Rydberg blockade on a king's graph with vacancies (13 atoms), at detuning Δ = 3

13 atoms sit on a square grid of spacing 1 (dots are empty):
  .  1  2  3
  .  4  5  6
  7  8  .  9
 10 11 12 13
A radius of 1.6 blockades 27 pairs. No such pair may be doubly excited. In units of half the Rabi frequency, H = −Σ σˣᵢ − Δk on the allowed configurations, where k counts excited atoms and Δ = 3. Bound the lowest energy E₀.

Bounds, including those on Hψ/ψ, ⟨k⟩ and the cliques' levels, are rounded outwards (lower ones down, upper ones up). Widths come from the printed bounds.

Keeping the blockade only inside the cliques {1,4}, {2,3,5,6}, {7,8,10,11}, {9,12,13} enlarges the space, which can only lower the energy. Each clique is then a superatom whose drive grows as √size, with lowest level −(3 + √(9 + 4×4))/2 = −4, −(3 + √(9 + 4×3))/2 > −3.792 and −(3 + √(9 + 4×2))/2 > −3.562, so E₀ ≥ −2×4 − 3.792 − 3.562 = −15.354.

Off-diagonal elements are ≤ 0, so E₀ ≥ min Hψ/ψ for any ψ > 0 (Barta). The N(k) configurations with k excitations leave at most F(k) atoms free to be excited. Take ψ = 1ᵏ. Then Hψ/ψ (last column) is lowest for an excited set that leaves the most free:
k | N | such a set | its free atoms | F | −k − 3k − F ≥
0 | 1 | {} | {1…13} | 13 | −13
1 | 13 | {13} | {1…8,10,11} | 10 | −14
2 | 51 | {1,3} | {7…13} | 7 | −15
3 | 68 | {1,3,9} | {7,8,10,11} | 4 | −16
4 | 24 | {1,3,7,9} | {} | 0 | −16
So this ψ gives E₀ ≥ −16.00. From above, ψ = 1.9ᵏ weights the rows by N×3.61ᵏ ≈ 1, 46.9, 665, 3199, 4076. The unrounded weights give ⟨k⟩ ≥ 3.414, so E₀ ≤ −(3 + 2/1.9)⟨k⟩ ≤ −13.83.

Now let ψ be any function of k. Barta gives E₀ ≥ −15.8 if every ratio r(k) = ψ(k+1)/ψ(k) has F(k)r(k) ≤ 15.8 − 3k − k/r(k−1). Rounding each down:
  r(0) = 15.8/13 → 1.215
  r(1) = (15.8 − 3 − 1/1.215)/10 → 1.197
  r(2) = (15.8 − 6 − 2/1.197)/7 → 1.161
  r(3) = (15.8 − 9 − 3/1.161)/4 → 1.054
and finally 15.8 − 12 − 4/1.054 ≈ 0.0049 ≥ 0. This is a tridiagonal eigenproblem with squared off-diagonals (k+1)F(k) = 13, 20, 21, 16. Rayleigh's upper bound replaces F(k) by its mean (k+1)N(k+1)/N(k), giving 13, 2²×51/13 ≈ 15.7, 3²×68/51 ≈ 12.0, 4²×24/68 ≈ 5.65.

Or each excited atom brings its own factor:
atoms | neighbours | factor | true occupation ≈
13 | 13: {9,12} | 1.26 | 0.52
1 | 1: {2,4,5} | 1.7 | 0.74
3 | 3: {2,5,6} | 1.68 | 0.65
10 | 10: {7,8,11} | 1.01 | 0.35
6 | 6: {2,3,5,9} | 1.68 | 0.22
7 | 7: {4,8,10,11} | 0.99 | 0.18
9 | 9: {5,6,12,13} | 1.26 | 0.20
11 | 11: {7,8,10,12} | 1.01 | 0.18
12 | 12: {8,9,11,13} | 1.26 | 0.13
2 | 2: {1,3,4,5,6} | 0.24 | 0.001
4 | 4: {1,2,5,7,8} | 1.65 | 0.14
8 | 8: {4,5,7,10,11,12} | 0.99 | 0.11
5 | 5: {1,2,3,4,6,8,9} | 0.24 | 0.001
Of the 157 configurations, none is worse than the first of these three:
  {1,6,8,13} excited, none free: −12 − 1/1.7 − 1/1.68 − 1/0.99 − 1/1.26 ≥ −14.988
  {1,6,7,13} excited, none free: −12 − 1/1.7 − 1/1.68 − 1/0.99 − 1/1.26 ≥ −14.988
  {1,6,7,12} excited, none free: −12 − 1/1.7 − 1/1.68 − 1/0.99 − 1/1.26 ≥ −14.988
So E₀ ≥ −14.988, against −16.00 with one factor.

Barta's and Rayleigh's bounds, each optimized separately, with parameters counted after symmetry and widths relative to the 2.4756 that driving provably gains below −12:
  ψ(k), from the two tridiagonal eigenvalues (4 parameters): [−15.7974, −13.8895], 77%
  a factor per excited atom (13 parameters): [−14.9827, −14.4183], 23%
  × a function of k (16 parameters): [−14.9682, −14.4202], 22%
  × a factor per free atom (25 parameters): [−14.5723, −14.4730], 4.0%
  × pair factors at distance 2 in the blockade graph (48 parameters): [−14.5532, −14.4737], 3.2%
  eigenvector (all 157 configurations): [−14.4757, −14.4756]

Eigenvectors also give E₀ ≥ −13.6325 at Δ = 2.75 and −15.3348 at 3.25. By concavity in Δ, the ground state's ⟨k⟩ lies between 4(14.4756 − 13.6325) = 3.3724 and 4(15.3348 − 14.4756) = 3.4368. So a measurement finds one of the 24 maximum independent sets with probability ≥ ⟨k⟩ − 3 ≥ 0.3724 (numerically 0.53).